A polyomino of 13 squares in the magnetic field B = 2

· ■ ■ ■
■ ■ ■ ■
■ ■ ■ ·
■ ■ ■ ·

These unit squares have the origin at the picture's lower left corner. Bound the lowest eigenvalue λ₁ of the continuum (−i∇ − A)², with curl A = B and hard walls.

Bounds, including that on |A|, are rounded outwards (lower ones down, upper ones up). Percentages come from the printed bounds.

The flux is 2×13/2π = 4.14 quanta. Take A = B(0.1x − 0.5y + 0.8, 0.5x − 0.1y − 0.8).

hull corner | A/B | squared
(4, 2) | (0.2, 1) | 1.04
(4, 4) | (−0.8, 0.8) | 1.28
(1, 4) | (−1.1, −0.7) | 1.7
(0, 3) | (−0.7, −1.1) | 1.7
(0, 0) | (0.8, −0.8) | 1.28
(3, 0) | (1.1, 0.7) | 1.7

So |A| ≤ 1.31B, and by the triangle inequality no √λₙ moves faster than 1.31 per unit of B. If the bound so carried for level n exceeds Ritz value n − 1, Lehmann–Goerisch restores tight lower bounds below n. Each step thus spends at least one level. At B = 0, where Lehmann–Goerisch starts the chain from Liu's bound on a higher level, 1.8030 ≤ λ₁ ≤ 1.8032. Each row carries one bound to the next field, checks it against the Ritz value below it, and encloses λ₁ there.

at the old B | new B | carried bound | Ritz | λ₁
λ₃₄ ≥ 40.56 | 0.06 | (√40.56 − 0.0786)² ≥ 39.56 | λ₃₃ ≤ 38.68 | 1.803 to 1.804
λ₃₁ ≥ 37.71 | 0.14 | (√37.71 − 0.1048)² ≥ 36.43 | λ₃₀ ≤ 35.76 | 1.806 to 1.807
λ₃₀ ≥ 35.47 | 0.2 | (√35.47 − 0.0786)² ≥ 34.53 | λ₂₉ ≤ 33.84 | 1.809 to 1.811
λ₂₈ ≥ 32.82 | 0.22 | (√32.82 − 0.0262)² ≥ 32.52 | λ₂₇ ≤ 31.82 | 1.811 to 1.812
λ₂₆ ≥ 31.19 | 0.28 | (√31.19 − 0.0786)² ≥ 30.31 | λ₂₅ ≤ 29.72 | 1.816 to 1.817
λ₂₄ ≥ 29.07 | 0.32 | (√29.07 − 0.0524)² ≥ 28.50 | λ₂₃ ≤ 28.02 | 1.820 to 1.822
λ₂₂ ≥ 27.18 | 0.38 | (√27.18 − 0.0786)² ≥ 26.36 | λ₂₁ ≤ 26.09 | 1.828 to 1.829
λ₂₁ ≥ 25.89 | 0.46 | (√25.89 − 0.1048)² ≥ 24.83 | λ₂₀ ≤ 24.46 | 1.839 to 1.841
λ₂₀ ≥ 24.33 | 0.48 | (√24.33 − 0.0262)² ≥ 24.07 | λ₁₉ ≤ 23.74 | 1.843 to 1.844
λ₁₉ ≥ 23.65 | 0.54 | (√23.65 − 0.0786)² ≥ 22.89 | λ₁₈ ≤ 22.54 | 1.853 to 1.854
λ₁₈ ≥ 22.45 | 0.62 | (√22.45 − 0.1048)² ≥ 21.46 | λ₁₇ ≤ 21.16 | 1.869 to 1.870
λ₁₇ ≥ 21.11 | 0.7 | (√21.11 − 0.1048)² ≥ 20.15 | λ₁₆ ≤ 20.03 | 1.888 to 1.889
λ₁₆ ≥ 19.92 | 0.78 | (√19.92 − 0.1048)² ≥ 18.99 | λ₁₅ ≤ 18.87 | 1.908 to 1.909
λ₁₅ ≥ 18.77 | 0.82 | (√18.77 − 0.0524)² ≥ 18.31 | λ₁₄ ≤ 18.21 | 1.919 to 1.920
λ₁₄ ≥ 18.05 | 0.88 | (√18.05 − 0.0786)² ≥ 17.38 | λ₁₃ ≤ 17.30 | 1.936 to 1.937
λ₁₃ ≥ 17.22 | 1 | (√17.22 − 0.1572)² ≥ 15.94 | λ₁₂ ≤ 15.77 | 1.975 to 1.976
λ₁₂ ≥ 15.70 | 1.14 | (√15.70 − 0.1834)² ≥ 14.28 | λ₁₁ ≤ 14.08 | 2.025 to 2.027
λ₁₁ ≥ 14.05 | 1.2 | (√14.05 − 0.0786)² ≥ 13.46 | λ₁₀ ≤ 13.35 | 2.049 to 2.050
λ₁₀ ≥ 13.33 | 1.32 | (√13.33 − 0.1572)² ≥ 12.20 | λ₉ ≤ 12.15 | 2.099 to 2.101
λ₉ ≥ 12.12 | 1.42 | (√12.12 − 0.131)² ≥ 11.22 | λ₈ ≤ 11.15 | 2.145 to 2.146
λ₈ ≥ 11.10 | 1.5 | (√11.10 − 0.1048)² ≥ 10.41 | λ₇ ≤ 10.22 | 2.183 to 2.184
λ₇ ≥ 10.18 | 1.7 | (√10.18 − 0.262)² ≥ 8.576 | λ₆ ≤ 8.406 | 2.287 to 2.288
λ₆ ≥ 8.401 | 1.82 | (√8.401 − 0.1572)² ≥ 7.514 | λ₅ ≤ 7.443 | 2.354 to 2.356
λ₅ ≥ 7.420 | 1.98 | (√7.420 − 0.2096)² ≥ 6.322 | λ₄ ≤ 6.279 | 2.450 to 2.451
λ₄ ≥ 6.251 | 2 | (√6.251 − 0.0262)² ≥ 6.120 | λ₃ ≤ 4.607 | 2.46312 to 2.46328

After 25 steps with 1191 quintic functions (16 s), 2.46312 ≤ λ₁ ≤ 2.46328, a width of 0.024% of the magnetic shift, which is about 2.46328 − 1.8030 = 0.66028. Also 3.328 ≤ λ₂ ≤ 3.329 and 4.605 ≤ λ₃ ≤ 4.607. The Landau bound λ₁ ≥ B reaches 81% of λ₁, and the diamagnetic bound, which is the field-free 1.8030, reaches 73%. Uncertified, the field-free state has the position covariance C ≈ [0.368, 0.145; 0.145, 0.508], so its shift B² det C/tr C ≈ 0.758 in the best linear gauge is 1.15 times the true one.